Three-index conditions on a few orbitals: beryllium dihydride (BeH₂) with Be–H at 2.7 Å, (4e, 6o)

The model geometry is linear, with these bond lengths in Å: each Be–H 1.34. From there Be–H1 and Be–H2 are set to 2.7 Å, the pieces moving rigidly. H is the Coulomb Hamiltonian of 4 electrons in the 6 natural orbitals of a ¹Ag CASSCF/6-31G solution, with 1 inner orbital (1 ag) kept full. This finite model is defined by its integrals in double precision, and its lower bounds say nothing about the continuum.

Orbitals (D2h labels; main atomic weights):
1 (ag): σ(Be–H); Be 2s 82%, H 1s 18%
2 (b₁u): σ(Be–H); H 1s 92%
3 (ag): σ*(Be–H); H 1s 81%, Be 2s 18%
4 (b₁u): Be 2pσ
5 (b₂u), 6 (b₃u): Be 2pπ

The determinant Φ with occupations |220000⟩ lies at −15.4297 hartree. E is H's lowest singlet eigenvalue, in millihartree (mEh) from there, and −E will be called the correlation energy. On which orbitals must T1 and T2′ be imposed to mend the DQG lower bound?

Energy bounds are rounded outwards (lower ones down, upper ones up). The gaps and percentages that follow come from the printed numbers.

⟨H⟩ is linear in the one- and two-electron density matrices (the moments), so its minimum under conditions that every state obeys is a lower bound, here certified in interval arithmetic. The minimizing moments are called the optimum. With annihilators a, occupations n = a†a and their total N, ⟨B†B⟩ ≥ 0 for any linear combination B of monomials aa (D), a†a† (Q) or a†a (G). For aaa (T1) or a†aa (T2), the three-electron terms cancel in ⟨B†B + BB†⟩ ≥ 0. T2′ is ⟨B†B + CC†⟩ ≥ 0, where C is of type a†aa and B adds single annihilators to it. The moments are spin-invariant, and obey the sum rules ⟨X(N − 4)⟩ = ⟨XS_z⟩ = 0 for X = 1 or a†a.

Full CI (25 ¹Ag functions) gives a state Ψ with the leading weights |220000⟩ 0.576, |202000⟩ 0.291, |111100⟩ 0.064, |020020⟩ 0.013, |020002⟩ 0.013, |020200⟩ 0.011 and occupations 1.810, 1.294, 0.693, 0.100, 0.052, 0.052. With such a weight, Φ may lie well above the Hartree–Fock determinant, which would make relative gaps look smaller. Ψ proves E ≤ −183.7535 and is numerically exact, so a lower bound's gap to that is its own slack. DQG gives E ≥ −185.96 in 0.1 s, a gap of 2.2065 mEh, or 1.2% of the correlation energy.

Restricted to k orbitals, T1 and T2′ are matrices with one row for each operator, or k(2k² − k + 1) spin-adapted rows. The DQG optimum, with (uncertified) occupations 1.808, 1.321, 0.664, 0.099, 0.054, 0.054, violates them by over 10⁻⁵ on 7 of the 15 pairs, 19 of the 20 triples and 15 of the 15 quadruples of orbitals. An eigenvalue is the least value of a condition's mean square over B with coefficients of norm 1. Each line below adds the conditions on one of the most violated sets to DQG, or on all sets of a size at once, as separate matrices.
orbitals | rows | lowest eigenvalue | E ≥ | DQG gap closed
{1,4} | 14 | −0.0046 | −185.93 | 1.4%
{4,5} | 14 | −0.00058 | −185.96 | 0%
{1,2,3} | 48 | −0.026 | −185.636 | 15%
{2,3,6} | 48 | −0.0063 | −185.93 | 1.4%
{2,3,5} | 48 | −0.0063 | −185.93 | 1.4%
{1,2,3,4} | 116 | −0.031 | −184.085 | 85%
{1,2,3,5} | 116 | −0.027 | −185.528 | 20%
{1,2,3,6} | 116 | −0.027 | −185.528 | 20%
{2,3,5,6} | 116 | −0.012 | −185.90 | 2.7%
all pairs | 210 | – | −185.89 | 3.2%
all triples | 960 | – | −184.884 | 49%
all quadruples | 1740 | – | −184.041 | 87%

Now grow the best of those quadruples, 1, 2 [σ(Be–H)], 3 [σ*(Be–H)] and 4 [Be 2pσ], by adding each time the orbital that exposes the lowest eigenvalue. The DQG optimum violates T1 on the set. Take B₁ = a₂↓a₂↑a₁↑ and B₂ = a₃↓a₃↑a₁↑ (braces are anticommutators).
rounded mean of | Ψ | DQG
{B₁†, B₁} = n₁↑n₂↑n₂↓ + (1−n₁↑)(1−n₂↑)(1−n₂↓) = 1 − n₁↑ − n₂↑ − n₂↓ + n₁↑n₂↑ + n₁↑n₂↓ + n₂↑n₂↓ | 0.600 | 0.654
{B₂†, B₂} = n₁↑n₃↑n₃↓ + (1−n₁↑)(1−n₃↑)(1−n₃↓) | 0.330 | 0.286
{B₁†, B₂} = [n₁↑ + (1−n₁↑)]a†₂↑a†₂↓a₃↓a₃↑ = a†₂↑a†₂↓a₃↓a₃↑ | −0.436 | −0.441
In the last column the cross term's size exceeds the Cauchy–Schwarz limit √(0.654×0.286) = 0.432. For B = 2B₁ + 3B₂, ⟨B†B + BB†⟩ = 4×0.654 + 9×0.286 − 12×0.441 = −0.102, against 0.138 in Ψ.
The DQG optimum violates T2′ on the set. Take B₁ = a†₃↓a₂↑a₁↑ and B₂ = a†₂↓a₃↑a₁↑.
rounded mean of | Ψ | DQG
{B₁†, B₁} = n₁↑n₂↑(1−n₃↓) + (1−n₁↑)(1−n₂↑)n₃↓ = n₃↓ + n₁↑n₂↑ − n₁↑n₃↓ − n₂↑n₃↓ | 0.595 | 0.657
{B₂†, B₂} = n₁↑(1−n₂↓)n₃↑ + (1−n₁↑)n₂↓(1−n₃↑) | 0.329 | 0.286
{B₁†, B₂} = −[n₁↑ + (1−n₁↑)]a†₂↑a†₂↓a₃↓a₃↑ = −a†₂↑a†₂↓a₃↓a₃↑ | 0.436 | 0.441
In the last column the cross term's size exceeds the Cauchy–Schwarz limit √(0.657×0.286) = 0.433. For B = 2B₁ − 3B₂, ⟨B†B + BB†⟩ = 4×0.657 + 9×0.286 − 12×0.441 = −0.090, against 0.109 in Ψ. With 116 rows on {1,2,3,4} (0.2 s), E ≥ −184.085: 85% of the DQG gap is closed.

Adding orbital 5 or 6 would expose an eigenvalue of −0.00078 or −0.00078, so 5 [Be 2pπ] is next. With 230 rows on {1,2,3,4,5} (0.4 s), E ≥ −184.028: 88% of the DQG gap is closed.

Orbital 6 [Be 2pπ] comes last. With 402 rows on {1,2,3,4,5,6} (0.7 s), E ≥ −183.7680: 99.3% of the DQG gap is closed, and 0.0145 mEh (0.0079% of the correlation energy) is left.

Leaving one orbital out loses part of the full gain, from DQG to T1 and T2′ on all orbitals:
orbital | occupation in Ψ | E ≥ | share of the full gain lost
1 [σ(Be–H)] | 1.810 | −185.543 | 81%
2 [σ(Be–H)] | 1.294 | −185.145 | 63%
3 [σ*(Be–H)] | 0.693 | −185.752 | 91%
4 [Be 2pσ] | 0.100 | −185.065 | 59%
5 [Be 2pπ] | 0.052 | −184.028 | 12%
6 [Be 2pπ] | 0.052 | −184.028 | 12%

So 4 of the 6 orbitals, with 29% of the rows, bring 86% of what all 6 gain.